A Robin wall in a quartic potential

(a) A particle on x > 0, with ψ′(0) = −(1/4)ψ(0), has H = −d²/dx² + V with V = x⁴/4 + 2x² + x/4 (ħ²/2m = 1). Enclose its lowest energy E₀.
(b) A particle on x > 0, with ψ′(0) = −(3/2)ψ(0), has H = −d²/dx² + V with V = x⁴/4 + 2x² + x/4 (ħ²/2m = 1). Enclose its lowest energy E₀.
(c) A particle on x > 0, with ψ′(0) = −3ψ(0), has H = −d²/dx² + V with V = x⁴/4 + 2x² + x/4 (ħ²/2m = 1). Enclose its lowest energy E₀.

Bounds are rounded outwards (lower ones down, upper ones up). Gaps and percentages come from the rounded numbers as printed.

(a) The energy is ∫(ψ′² + Vψ²) − (1/4)ψ(0)². Completing the square with any W gives ∫((ψ′ + Wψ)² + Uψ²), with U = V + W′ − W², plus a boundary term. The boundary term is (W(0) − 1/4)ψ(0)², so W(0) = 1/4 gives E₀ ≥ inf U.

For W = 1/4, U = x⁴/4 + 2x² + x/4 − 1/16, and
  U + 1/16 = x⁴/4 + 2x² + x/4 ≥ 0
so E₀ ≥ −1/16 > −0.063.

With W = 1/4 + ax, inf U is largest near a = 1.32. For W = 1/4 + 4x/3, U = x⁴/4 + 2x² + x/4 + 4/3 − (16x²/9 + 2x/3 + 1/16), and
  U − 9/8 = x⁴/4 + 2x²/9 − 5x/12 + 7/48 = (x − 1/2)²(x²/4 + x/4 + 13/48) + (5/36)(x − 3/4)² ≥ 0
so E₀ ≥ 9/8 = 1.125.

Upper bound. In this form of the energy a trial state needs no condition at 0. Take ψ = (1 + 9x/4)φ with φ = e^(−9x/4), so that ψ′/φ = −81x/16. Averaging over the normalized φ², ⟨xⁿ⁺¹⟩/⟨xⁿ⟩ = 2(n + 1)/9, so ⟨x⟩ = 2/9, ⟨x²⟩ = 8/81, ⟨x³⟩ = 16/243, ⟨x⁴⟩ = 128/2187, ⟨x⁵⟩ = 1280/19683 and ⟨x⁶⟩ = 5120/59049. Then
  norm = ⟨81x²/16 + 9x/2 + 1⟩ = 1/2 + 1 + 1 = 5/2
  kinetic = ⟨6561x²/256⟩ = 81/32
  potential = ⟨81x⁶/64 + 9x⁵/8 + 83x⁴/8 + 657x³/64 + 25x²/8 + x/4⟩ = 80/729 + 160/2187 + 1328/2187 + 73/108 + 25/81 + 1/18 = 593/324
Also ψ(0)²/∫φ² = 9/2, so E₀ ≤ (81/32 + 593/324 − 9/8)/(5/2) = 8389/6480 < 1.295.

So 1.125 ≤ E₀ ≤ 1.295, a gap of 13% of the height above the sum of min V and the bare contact level (1.29). Numerically (uncertified) E₀ ≈ 1.2231. On the same scale the lower bounds −0.063 and 1.125 miss it by 100% and 7.6%, and the upper by 5.6%.

(b) The energy is ∫(ψ′² + Vψ²) − (3/2)ψ(0)². The boundary term is (W(0) − 3/2)ψ(0)², so W(0) = 3/2 gives E₀ ≥ inf U.

For W = 3/2, U = x⁴/4 + 2x² + x/4 − 9/4, and
  U + 9/4 = x⁴/4 + 2x² + x/4 ≥ 0
so E₀ ≥ −9/4 = −2.25.

With W = 3/2 + ax, inf U is largest near a = 0.457. For W = 3/2 + x/2, U = x⁴/4 + 2x² + x/4 + 1/2 − (x²/4 + 3x/2 + 9/4), and
  U + 79/40 = x⁴/4 + 7x²/4 − 5x/4 + 9/40 = (125/72)(x − 9/25)² + x⁴/4 + x²/72 ≥ 0
so E₀ ≥ −79/40 = −1.975.

Upper bound. Take ψ = (1 + x)φ with φ = e^(−5x/2), so that ψ′/φ = −5x/2 − 3/2. Averaging over the normalized φ², ⟨xⁿ⁺¹⟩/⟨xⁿ⟩ = (n + 1)/5, so ⟨x⟩ = 1/5, ⟨x²⟩ = 2/25, ⟨x³⟩ = 6/125, ⟨x⁴⟩ = 24/625, ⟨x⁵⟩ = 24/625 and ⟨x⁶⟩ = 144/3125. Then
  norm = ⟨x² + 2x + 1⟩ = 2/25 + 2/5 + 1 = 37/25
  kinetic = ⟨25x²/4 + 15x/2 + 9/4⟩ = 1/2 + 3/2 + 9/4 = 17/4
  potential = ⟨x⁶/4 + x⁵/2 + 9x⁴/4 + 17x³/4 + 5x²/2 + x/4⟩ = 36/3125 + 12/625 + 54/625 + 51/250 + 1/5 + 1/20 = 7139/12500
Also ψ(0)²/∫φ² = 5, so E₀ ≤ (17/4 + 7139/12500 − 15/2)/(37/25) = −16743/9250 < −1.810.

So −1.975 ≤ E₀ ≤ −1.810, a gap of 39% of the height above the sum of min V and the bare contact level (0.423). Numerically (uncertified) E₀ ≈ −1.8273. On the same scale the lower bounds −2.250 and −1.975 miss it by 100% and 35%, and the upper by 4.1%.

(c) The energy is ∫(ψ′² + Vψ²) − 3ψ(0)². The boundary term is (W(0) − 3)ψ(0)², so W(0) = 3 gives E₀ ≥ inf U.

For W = 3, U = x⁴/4 + 2x² + x/4 − 9, and
  U + 9 = x⁴/4 + 2x² + x/4 ≥ 0
so E₀ ≥ −9.

With W = 3 + ax, inf U is largest near a = 0.151. For W = 3 + x/6, U = x⁴/4 + 2x² + x/4 + 1/6 − (x²/36 + x + 9), and
  U + 1781/200 = x⁴/4 + 71x²/36 − 3x/4 + 43/600 = (675/344)(x − 43/225)² + x⁴/4 + 31x²/3096 ≥ 0
so E₀ ≥ −1781/200 = −8.905.

Upper bound. Take ψ = (1 + 3x/4)φ with φ = e^(−15x/4), so that ψ′/φ = −45x/16 − 3. Averaging over the normalized φ², ⟨xⁿ⁺¹⟩/⟨xⁿ⟩ = 2(n + 1)/15, so ⟨x⟩ = 2/15, ⟨x²⟩ = 8/225, ⟨x³⟩ = 16/1125, ⟨x⁴⟩ = 128/16875, ⟨x⁵⟩ = 256/50625 and ⟨x⁶⟩ = 1024/253125. Then
  norm = ⟨9x²/16 + 3x/2 + 1⟩ = 1/50 + 1/5 + 1 = 61/50
  kinetic = ⟨2025x²/256 + 135x/8 + 9⟩ = 9/32 + 9/4 + 9 = 369/32
  potential = ⟨9x⁶/64 + 3x⁵/8 + 11x⁴/8 + 201x³/64 + 19x²/8 + x/4⟩ = 16/28125 + 32/16875 + 176/16875 + 67/1500 + 19/225 + 1/30 = 59177/337500
Also ψ(0)²/∫φ² = 15/2, so E₀ ≤ (369/32 + 59177/337500 − 45/2)/(61/50) < −8.847.

So −8.905 ≤ E₀ ≤ −8.847, a gap of 38% of the height above the sum of min V and the bare contact level (0.151). Numerically (uncertified) E₀ ≈ −8.8488. On the same scale the lower bounds −9.000 and −8.905 miss it by 100% and 37%, and the upper by 1.2%.